Spectral gap of a quantum graph with 13 vertices and 20 wires

The wires are AJ, BE, CL, DE, DF, EH, GI, GJ of length 1; BC, CI, FG, FI, GH, HK, KM of length 2; AB, AD, AK, HJ, IJ of length 3. The Hamiltonian is −d²/dx², with ψ continuous and outgoing slopes that add up to zero at each vertex, so λ₁ = 0. Bound the gap λ₂. How far does it rise when two vertices are merged?

Bounds are rounded outwards (lower ones down, upper ones up). Percentages and ratios come from the printed bounds.

Cutting CL or KM disconnects the graph, so rearrangement compares it only with an interval of the same length 37 (Nicaise): λ₂ ≥ π²/1369 ≥ 0.00720.

From above, take ψ linear on each wire, with A = 1, B = −2, C = −5, D = −1, E = −1, F = −2, G = −2, H = 1, I = −3, J = −1, K = 8, L = −5, M = 12.

wire | ℓ | ∫ψ′² | ∫ψ | ∫ψ²
AB | 3 | 3 | −3/2 | 3
AD | 3 | 4/3 | 0 | 1
AJ | 1 | 4 | 0 | 1/3
AK | 3 | 49/3 | 27/2 | 73
BC | 2 | 9/2 | −7 | 26
BE | 1 | 1 | −3/2 | 7/3
CI | 2 | 2 | −8 | 98/3
CL | 1 | 0 | −5 | 25
DE | 1 | 0 | −1 | 1
DF | 1 | 1 | −3/2 | 7/3
EH | 1 | 4 | 0 | 1/3
FG | 2 | 0 | −4 | 8
FI | 2 | 1/2 | −5 | 38/3
GH | 2 | 9/2 | −1 | 2
GI | 1 | 1 | −5/2 | 19/3
GJ | 1 | 1 | −3/2 | 7/3
HJ | 3 | 4/3 | 0 | 1
HK | 2 | 49/2 | 9 | 146/3
IJ | 3 | 4/3 | −6 | 13
KM | 2 | 8 | 20 | 608/3
all | 37 | 238/3 | −3 | 1391/3

With its mean removed, λ₂ ≤ (238/3)/(1391/3 − (−3)²/37) = 4403/25720 ≤ 0.1712.

On all such functions, ∫ψ′² − 0.15∫ψ² has the diagonal (1.5, 1.533, 1.75, 2.083, 2.85, 1.75, 2.7, 1.933, 1.933, 2.267, 0.9833, 0.95, 0.4) and the off-diagonals −1.025 for ℓ = 1, −0.55 for ℓ = 2 and −0.4083 for ℓ = 3. Of its pivots 1.50, 1.42, 1.54, 1.96, 1.37, 0.967, 2.39, 0.707, −0.504, 15.3, 1.01, 0.326, 0.057, one is negative, so these functions' gap exceeds 0.15. The rest of a general ψ vanishes at the vertices, adds its energy without a cross term, and costs at least π²/9. By Cauchy–Schwarz, 1/λ₂ ≤ 1/0.15 + 9/π², so λ₂ ≥ 0.1319. Dividing the wires into equal elements, the same two arguments give:

length | nodes | lower | upper | width/upper | time
1 | 30 | 0.1577 | 0.1603 | 1.6% | 2 ms
1/2 | 67 | 0.15807 | 0.15871 | 0.40% | 4 ms
1/4 | 141 | 0.15815 | 0.15832 | 0.11% | 10 ms
1/8 | 289 | 0.158180 | 0.158221 | 0.026% | 60 ms

On a wire of length ℓ, a solution of energy k² is fixed by its end values, which allows an exact count. The number of levels below k² is Σ⌊kℓ/π⌋ plus the number of negative Gaussian pivots of the vertex matrix with diagonal Σ cot kℓ and off-diagonals −1/sin kℓ.

Here every kℓ is below π, so only the pivots count.

k | pivots, A to M | count
0.39772 | 3.57, 3.43, 3.77, 4.80, 3.20, 2.21, 5.83, 1.13, −5.32, 19.3, 2.33, 0.729, 6.3×10⁻⁵ | 1
0.39773 | 3.57, 3.43, 3.77, 4.80, 3.20, 2.21, 5.83, 1.13, −5.32, 19.3, 2.33, 0.729, −1.4×10⁻⁵ | 2

The count alone gives 0.1581811 ≤ λ₂ ≤ 0.1581892, and its lower bound is 22 times the first one.

Merging is one constraint, so the new gap lies between λ₂ and λ₃. The same count gives λ₃ ≤ 0.2941, and is repeated for eight of the 78 pairs, starting where the trial ψ differs most.

merged | trial ψ at its vertices | new λ₂ ≥ | new λ₂ ≤ | change of midpoint
C with M | −5, 12 | 0.27353 | 0.27354 | +73%
A with M | 1, 12 | 0.21107 | 0.21108 | +33%
A with C | 1, −5 | 0.17794 | 0.17795 | +12%
J with L | −1, −5 | 0.16634 | 0.16635 | +5.2%
F with L | −2, −5 | 0.16118 | 0.16119 | +1.9%
H with J | 1, −1 | 0.16544 | 0.16545 | +4.6%
F with I | −2, −3 | 0.15923 | 0.15924 | +0.66%
F with G | −2, −2 | 0.15902 | 0.15903 | +0.53%

Among these, the largest rise is 73%, for C with M.